Laser alignment of chloro(methyl)silane at 30 GW/cm²

Treat chloro(methyl)silane (SMILES C[SiH2]Cl) as a rigid rotor with polarizabilities 9.29, 7.93 and 7.2 Å³ along its principal axes of inertia a, b and c (B3LYP/def2-SVPD), in a linearly polarized, nonresonant laser. With no angular momentum about the polarization, a state is a function of the polarization's direction n = (x, y, z) in that frame. In GHz, with L = −i n×∇ on the unit sphere, rounded rotational constants, a coupling of 0.3163 per Å³·GW/cm² and an isotropic shift dropped,

H = 15.8 L_x² + 3.78 L_y² + 3.23 L_z² − 19.8x² − 6.9y².

Ignoring nuclear spin, bound the ground level E, the distance δ to the lowest level that is odd under n → −n, and the alignment ⟨x²⟩. All claims are about this model, not about experiment.

Bounds, including derived ones, are rounded outwards (lower ones down, upper ones up). Percentages come from the printed numbers.

Write X = x², Y = y² and Z = z², so that X + Y + Z = 1. Since ‖(iL_x − w·yz)ψ‖² ≥ 0, L_x² ≥ w(Z − Y) − w²YZ for any real w, and cyclically for the other axes. The choices w = (−0.133, 1.5, −1.367) give

15.8 L_x² ≥ −2.1014(Z − Y) − 0.2794862YZ,
3.78 L_y² ≥ 5.67(X − Z) − 8.505ZX,
3.23 L_z² ≥ −4.41541(Y − X) − 6.03586547XY,

so H ≥ U ≈ −9.7146X − 9.214Y − 7.7714Z − 0.2795YZ − 8.505ZX − 6.0359XY. A quadratic on a triangle is lowest at a corner, or at a stationary point of an edge or of the inside. The corners give −9.7146, −9.2140 and −7.7714, and the stationary points −10.9802 at (0.614, 0, 0.386), −10.9836 at (0.541, 0.459, 0) and −10.9852 at (0.567, 0.294, 0.139). Hence E ≥ −10.986, where the potential alone gives −19.8.

The table shows what each square is worth, with the other w's optimized again. If the w's add to zero, U is the local energy of the exponential of a quadratic form, as in Barta's method. Slack is the distance to the best upper bound below, −10.176114, relative to the zero-point energy 9.62.

choice | bound | slack
all three free | −10.986 | 8.4%
sum zero: (−0.133, 1.5, −1.367) | −10.986 | 8.4%
without 15.8 L_x² | −11.130 | 9.9%
without 3.78 L_y² | −12.93 | 29%
without 3.23 L_z² | −12.61 | 25%

Here the third free parameter gains almost nothing over Barta's form.

From above, a constant has energy −26.7/3, so E ≤ −8.900, too high by 13% of the zero-point energy. To converge, keep the spherical harmonics of one parity up to degree J (Ritz's upper bound), and among the rest replace the potential by −19.8. That lowers H and leaves only degree J + 2 coupled, while higher degrees lie above 3.23(J + 4)(J + 5) − 19.8.

J (even, odd) | E | odd level | δ | time
0, 1 | [−10.9, −8.9] | [−6.89, −6.24] | [2.0, 4.7] | 10 ms
2, 3 | [−10.179, −10.160] | [−6.7548, −6.7522] | [3.405, 3.427] | 10 ms
4, 5 | [−10.176145, −10.176114] | [−6.7545793, −6.7545769] | [3.42153, 3.42157] | 10 ms

This passes the three squares at J = 0. Without the laser δ would be 7.01, so it is now 0.49 of that. E is concave in the coefficient 19.8 of −x², with slope −⟨x²⟩. It is at least −10.07836 at 19.6 and −10.27434 at 20, and at most −10.17611 midway. So (−10.07836 + 10.17611)/0.2 ≤ ⟨x²⟩ ≤ (−10.17611 + 10.27434)/0.2, and the a axis of chloro(methyl)silane has 0.4887 ≤ ⟨x²⟩ ≤ 0.4912. The last Ritz state has means (0.49, 0.262, 0.248) for (X, Y, Z), uncertified.

Gaps and ratios use the printed bounds unless stated. Intermediate decimals and uncertified values are each rounded from full precision.